Temple's inequality for the quantum dimer model on an open ladder of five rungs

The bonds ⟨ij⟩ are 1–2, 1–3, 2–4, 3–4, 3–5, 4–6, 5–6, 5–7, 6–8, 7–8, 7–9, 8–10, 9–10. The states are the coverings of all sites by disjoint bonds. Each way of re-pairing two dimers has amplitude −t, and adds v to the energy of the covering that allows it. Enclose the lowest eigenvalue E₀ for
  (a) t = 1; v = −3
  (b) t = 1; v = 2

Bounds on energies and overlaps are rounded outwards (lower ones down, upper ones up). Percentages come from the rounded numbers as printed.

(a) No off-diagonal element is positive, so by Perron–Frobenius some ground state is nonnegative and has every symmetry. Up to the site permutations (1 9)(2 10)(3 7)(4 8) and (1 10)(2 9)(3 8)(4 7)(5 6), the amplitudes (with their weights) are ψ₁ on [1–2 3–4 5–6 7–8 9–10] (1), ψ₂ on [1–2 3–4 5–6 7–9 8–10] (2), ψ₃ on [1–2 3–4 5–7 6–8 9–10] (2), ψ₄ on [1–2 3–5 4–6 7–9 8–10] (2), ψ₅ on [1–3 2–4 5–6 7–9 8–10] (1). The weight w counts the configurations that share an amplitude. H is symmetric for the squared norm Σ wψ², and ⟨H⟩ = Σ wψ(Hψ)/Σ wψ². On the amplitudes, H acts as
  (Hψ)₁ = −12ψ₁ − 2ψ₂ − 2ψ₃
  (Hψ)₂ = −ψ₁ − 9ψ₂ − ψ₄ − ψ₅
  (Hψ)₃ = −ψ₁ − 6ψ₃ − ψ₄
  (Hψ)₄ = −ψ₂ − ψ₃ − 6ψ₄
  (Hψ)₅ = −2ψ₂ − 6ψ₅

Delete row and column 1. What is left maps (2, 1, 1, 1) to (−20, −7, −9, −10), so none of its levels is below the smallest entry-by-entry ratio of the second vector to the first (Barta). By interlacing, the second level of these equations is at least β = −10. Then ⟨(H − E₀)(H − β)⟩ ≥ 0 gives E₀ ≥ ⟨H⟩ − σ²/(β − ⟨H⟩), for a state of variance σ² with ⟨H⟩ < β (Temple), while E₀ ≤ ⟨H⟩.

ψ = (4, 1, 1, 0, 0) has Hψ = (−52, −13, −10, −2, −2), and
  ⟨ψ|ψ⟩ = 16 + 2 + 2 = 20
  ⟨ψ|Hψ⟩ = −208 − 26 − 20 = −254
  ⟨Hψ|Hψ⟩ = 2704 + 338 + 200 + 8 + 4 = 3254
So ⟨H⟩ = −254/20 = −127/10 = −12.7 and σ² = 3254/20 − (254/20)² = 1.41. In terms of the three sums, Temple's bound is (β⟨ψ|Hψ⟩ − ⟨Hψ|Hψ⟩)/(β⟨ψ|ψ⟩ − ⟨ψ|Hψ⟩), so E₀ ≥ [−10·(−254) − 3254]/[−10·20 + 254] = −119/9 ≥ −13.2223.

ψ = (13, 4, 2, 1, 1) has Hψ = (−168, −51, −26, −12, −14), and
  ⟨ψ|ψ⟩ = 169 + 32 + 8 + 2 + 1 = 212
  ⟨ψ|Hψ⟩ = −2184 − 408 − 104 − 24 − 14 = −2734
  ⟨Hψ|Hψ⟩ = 28224 + 5202 + 1352 + 288 + 196 = 35262
So ⟨H⟩ = −2734/212 = −1367/106 ≤ −12.8962 and σ² = 35262/212 − (2734/212)² ≈ 0.0175. Then E₀ ≥ [−10·(−2734) − 35262]/[−10·212 + 2734] = −3961/307 ≥ −12.9023. This state's squared overlap with the ground state is at least (β − ⟨H⟩)/(β − E₀) (Eckart), and so by the lower bound at least 0.997.

Hence −12.9023 ≤ E₀ ≤ −12.8962, a gap of 0.68% of the trial energy's depth below the best unsymmetrized configuration (at −12). Numerically (uncertified) E₀ ≈ −12.89904, so the lower bound has 53% of the slack.

(b) Now
  (Hψ)₁ = 8ψ₁ − 2ψ₂ − 2ψ₃
  (Hψ)₂ = −ψ₁ + 6ψ₂ − ψ₄ − ψ₅
  (Hψ)₃ = −ψ₁ + 4ψ₃ − ψ₄
  (Hψ)₄ = −ψ₂ − ψ₃ + 4ψ₄
  (Hψ)₅ = −2ψ₂ + 4ψ₅

Delete row and column 4. What is left maps (1, 1, 1, 2) to (4, 3, 3, 6), so β = 3.

ψ = (2, 2, 3, 3, 2) has Hψ = (6, 5, 7, 7, 4), and
  ⟨ψ|ψ⟩ = 4 + 8 + 18 + 18 + 4 = 52
  ⟨ψ|Hψ⟩ = 12 + 20 + 42 + 42 + 8 = 124
  ⟨Hψ|Hψ⟩ = 36 + 50 + 98 + 98 + 16 = 298
So ⟨H⟩ = 124/52 = 31/13 ≤ 2.3847 and σ² = 298/52 − (124/52)² ≈ 0.0444. Then E₀ ≥ [3·124 − 298]/[3·52 − 124] = 37/16 = 2.3125.

ψ = (7, 8, 12, 12, 10) has Hψ = (16, 19, 29, 28, 24), and
  ⟨ψ|ψ⟩ = 49 + 128 + 288 + 288 + 100 = 853
  ⟨ψ|Hψ⟩ = 112 + 304 + 696 + 672 + 240 = 2024
  ⟨Hψ|Hψ⟩ = 256 + 722 + 1682 + 1568 + 576 = 4804
So ⟨H⟩ = 2024/853 ≤ 2.3729 and σ² = 4804/853 − (2024/853)² ≈ 0.0017. Then E₀ ≥ [3·2024 − 4804]/[3·853 − 2024] = 1268/535 ≥ 2.3700. This state's squared overlap with the ground state is at least 0.995.

Hence 2.3700 ≤ E₀ ≤ 2.3729, a gap of 0.18% of the trial energy's depth below the best unsymmetrized configuration (at 4). Numerically E₀ ≈ 2.37229, so the lower bound has 79% of the slack.